Testing a local energy checked on a grid for a particle on the 4-sphere

(a) A particle on the unit 4-sphere has H = −∇² + V with V = 2 cos²θ (ħ²/2m = 1), where θ is the angle from a pole. E₀ is its lowest energy. The ground state has no node, so work among functions of θ alone. Here ∇²ψ = ψ″ + 3ψ′ cot θ, with weight sin³θ. With c = cos θ ∈ [−1, 1], V = 2c². Let C be the least value of Hξ/ξ at c = −1/2, 0 and 1/2, where ξ > 0 has −ξ′/ξ = (−7c³ − c) sin θ. Prove or refute the claim E₀ ≥ C.
(b) As in (a), with V = 6 cos²θ (which becomes 6c²) and −ξ′/ξ = (−11c³/2 − 3c/2) sin θ.
(c) As in (a), with V = 10 cos²θ (which becomes 10c²) and −ξ′/ξ = (−13c³/4 − 7c/4) sin θ.

Bounds are rounded outwards (lower ones down, upper ones up), energy variances are rounded up, and in the proof C is rounded towards E₀. Gaps and percentages come from the rounded numbers as printed.

(a) The local energy is 2c² + (−49c⁴ + 16c² + 1) − (−49c⁸ + 35c⁶ + 13c⁴ + c²) = 49c⁸ − 35c⁶ − 62c⁴ + 17c² + 1, with the values
  c = −1/2: 49/256 − 35/64 − 31/8 + 17/4 + 1 = 261/256
  c = 0: 1
  c = 1/2: 49/256 − 35/64 − 31/8 + 17/4 + 1 = 261/256
so C = 1. But as c → 1 it tends to 49 − 35 − 62 + 17 + 1 = −30, which is lower, so Barta's inequality with ξ does not give C.

Take ψ = 1 − c²/4, so that ψ′ = (c/2) sin θ. Averaging over the normalized measure, ⟨cⁿ⁺²⟩/⟨cⁿ⟩ = (n + 1)/(n + 5) and odd moments vanish, so ⟨c²⟩ = 1/5, ⟨c⁴⟩ = 3/35 and ⟨c⁶⟩ = 1/21. Then
  norm = ⟨c⁴/16 − c²/2 + 1⟩ = 3/560 − 1/10 + 1 = 507/560
  kinetic = ⟨−c⁴/4 + c²/4⟩ = −3/140 + 1/20 = 1/35
  potential = ⟨c⁶/8 − c⁴ + 2c²⟩ = 1/168 − 3/35 + 2/5 = 269/840
and E₀ ≤ (1/35 + 269/840)/(507/560) = 586/1521 < 0.385273. That is less than C, so the claim is false.

A valid lower bound. Let E₁ be the next level in this sector. Without V, level n is n(n + 3). Since
  V = 2c² ≥ 0
min–max gives E₁ ≥ 4. If E₁ ≥ ρ, then (H − E₀)(H − ρ) ≥ 0, so a state of mean energy η < ρ and variance σ² gives Temple's bounds η − σ²/(ρ − η) ≤ E₀ ≤ η.

For ψ = 1 − 3c²/16, Hψ = −3c⁴/8 + c²/8 + 3/8. Averaging over the normalized measure, ⟨cⁿ⁺²⟩/⟨cⁿ⟩ = (n + 1)/(n + 5) and odd moments vanish, so ⟨c²⟩ = 1/5, ⟨c⁴⟩ = 3/35, ⟨c⁶⟩ = 1/21 and ⟨c⁸⟩ = 1/33. Then
  ‖ψ‖² = ⟨9c⁴/256 − 3c²/8 + 1⟩ = 27/8960 − 3/40 + 1 = 1663/1792
  (ψ, Hψ) = ⟨9c⁶/128 − 51c⁴/128 + 7c²/128 + 3/8⟩ = 3/896 − 153/4480 + 7/640 + 3/8 = 1591/4480
  ‖Hψ‖² = ⟨9c⁸/64 − 3c⁶/32 − 17c⁴/64 + 3c²/32 + 9/64⟩ = 3/704 − 1/224 − 51/2240 + 3/160 + 9/64 = 3361/24640
so η = (1591/4480)/(1663/1792) = 3182/8315 and σ² = (3361/24640)/(1663/1792) − (3182/8315)² < 0.00054. Thus E₀ ≥ 3182/8315 − 0.00054/(4 − 3182/8315) > 0.382532.

So 0.382532 ≤ E₀ ≤ 0.382682, a gap of 0.039% of the zero-point energy. Numerically (uncertified) E₀ ≈ 0.3826554. On the same scale the lower bound misses it by 0.032%, and the upper bounds 0.385273 and 0.382682 by 0.68% and 0.0070%. C = 1 lies above the numerical E₀ by 161% of that scale.

(b) The local energy is 6c² + (−77c⁴/2 + 9c² + 3/2) − (−121c⁸/4 + 55c⁶/4 + 57c⁴/4 + 9c²/4) = 121c⁸/4 − 55c⁶/4 − 211c⁴/4 + 51c²/4 + 3/2, with the values
  c = −1/2: 121/1024 − 55/256 − 211/64 + 51/16 + 3/2 = 1325/1024
  c = 0: 3/2
  c = 1/2: 121/1024 − 55/256 − 211/64 + 51/16 + 3/2 = 1325/1024
so C = 1325/1024 > 1.293. But as c → 1 it tends to 121/4 − 55/4 − 211/4 + 51/4 + 3/2 = −22, which is lower, so Barta's inequality with ξ does not give C.

Take ψ = 1 − c²/2, so that ψ′ = c sin θ. Averaging over the normalized measure, ⟨cⁿ⁺²⟩/⟨cⁿ⟩ = (n + 1)/(n + 5) and odd moments vanish, so ⟨c²⟩ = 1/5, ⟨c⁴⟩ = 3/35 and ⟨c⁶⟩ = 1/21. Then
  norm = ⟨c⁴/4 − c² + 1⟩ = 3/140 − 1/5 + 1 = 23/28
  kinetic = ⟨−c⁴ + c²⟩ = −3/35 + 1/5 = 4/35
  potential = ⟨3c⁶/2 − 6c⁴ + 6c²⟩ = 1/14 − 18/35 + 6/5 = 53/70
and E₀ ≤ (4/35 + 53/70)/(23/28) = 122/115 < 1.061. That is less than C, so the claim is false.

A valid lower bound. For real W(θ), integrating ‖ψ′ + Wψ‖² by parts gives H = A†A + U, with A = d/dθ + W and U = V + div W − W², where div W = W′ + 3W cot θ. As A†A ≥ 0, E₀ ≥ inf U, and a number lies under U if the difference can be written with no negative term. With W = ac sin θ, U = a²c⁴ + (−a² + 5a + 6)c² − a, and inf U is largest near a = −1.05. For W = −(17c/16) sin θ,
  div W = 17/16 − 85c²/16 and W² = 289c²/256 − 289c⁴/256
  U = 289c⁴/256 − 113c²/256 + 17/16
  U − 2607/2560 = 289c⁴/256 − 113c²/256 + 113/2560 = (565/512)(c² − 1/5)² + 13c⁴/512 ≥ 0
so E₀ ≥ 2607/2560 > 1.018.

So 1.018 ≤ E₀ ≤ 1.061, a gap of 4.1% of the zero-point energy. Numerically (uncertified) E₀ ≈ 1.0590. On the same scale the lower bound misses it by 3.9%, and the upper by 0.19%. C ≈ 1.2939 lies above the numerical E₀ by 22% of that scale.

(c) The local energy is 10c² + (−91c⁴/4 + c² + 7/4) − (−169c⁸/16 − 13c⁶/16 + 133c⁴/16 + 49c²/16) = 169c⁸/16 + 13c⁶/16 − 497c⁴/16 + 127c²/16 + 7/4, with the values
  c = −1/2: 169/4096 + 13/1024 − 497/256 + 127/64 + 7/4 = 7565/4096
  c = 0: 7/4
  c = 1/2: 169/4096 + 13/1024 − 497/256 + 127/64 + 7/4 = 7565/4096
so C = 7/4 = 1.75. But as c → 1 it tends to 169/16 + 13/16 − 497/16 + 127/16 + 7/4 = −10, which is lower, so Barta's inequality with ξ does not give C.

Take ψ = 1 − 2c²/3, so that ψ′ = (4c/3) sin θ. Averaging over the normalized measure, ⟨cⁿ⁺²⟩/⟨cⁿ⟩ = (n + 1)/(n + 5) and odd moments vanish, so ⟨c²⟩ = 1/5, ⟨c⁴⟩ = 3/35 and ⟨c⁶⟩ = 1/21. Then
  norm = ⟨4c⁴/9 − 4c²/3 + 1⟩ = 4/105 − 4/15 + 1 = 27/35
  kinetic = ⟨−16c⁴/9 + 16c²/9⟩ = −16/105 + 16/45 = 64/315
  potential = ⟨40c⁶/9 − 40c⁴/3 + 10c²⟩ = 40/189 − 8/7 + 2 = 202/189
and E₀ ≤ (64/315 + 202/189)/(27/35) = 1202/729 < 1.649. That is less than C, so the claim is false.

A valid lower bound. With W = ac sin θ, U = a²c⁴ + (−a² + 5a + 10)c² − a, and inf U is largest near a = −1.61. For W = −(8c/5) sin θ,
  div W = 8/5 − 8c² and W² = 64c²/25 − 64c⁴/25
  U = 64c⁴/25 − 14c²/25 + 8/5
  U − 47/30 = 64c⁴/25 − 14c²/25 + 1/30 = (64/25)(c² − 7/64)² + 13/4800 ≥ 0
so E₀ ≥ 47/30 > 1.566.

So 1.566 ≤ E₀ ≤ 1.649, a gap of 5.0% of the zero-point energy. Numerically (uncertified) E₀ ≈ 1.6439. On the same scale the lower bound misses it by 4.7%, and the upper by 0.31%. C = 1.75 lies above the numerical E₀ by 6.5% of that scale.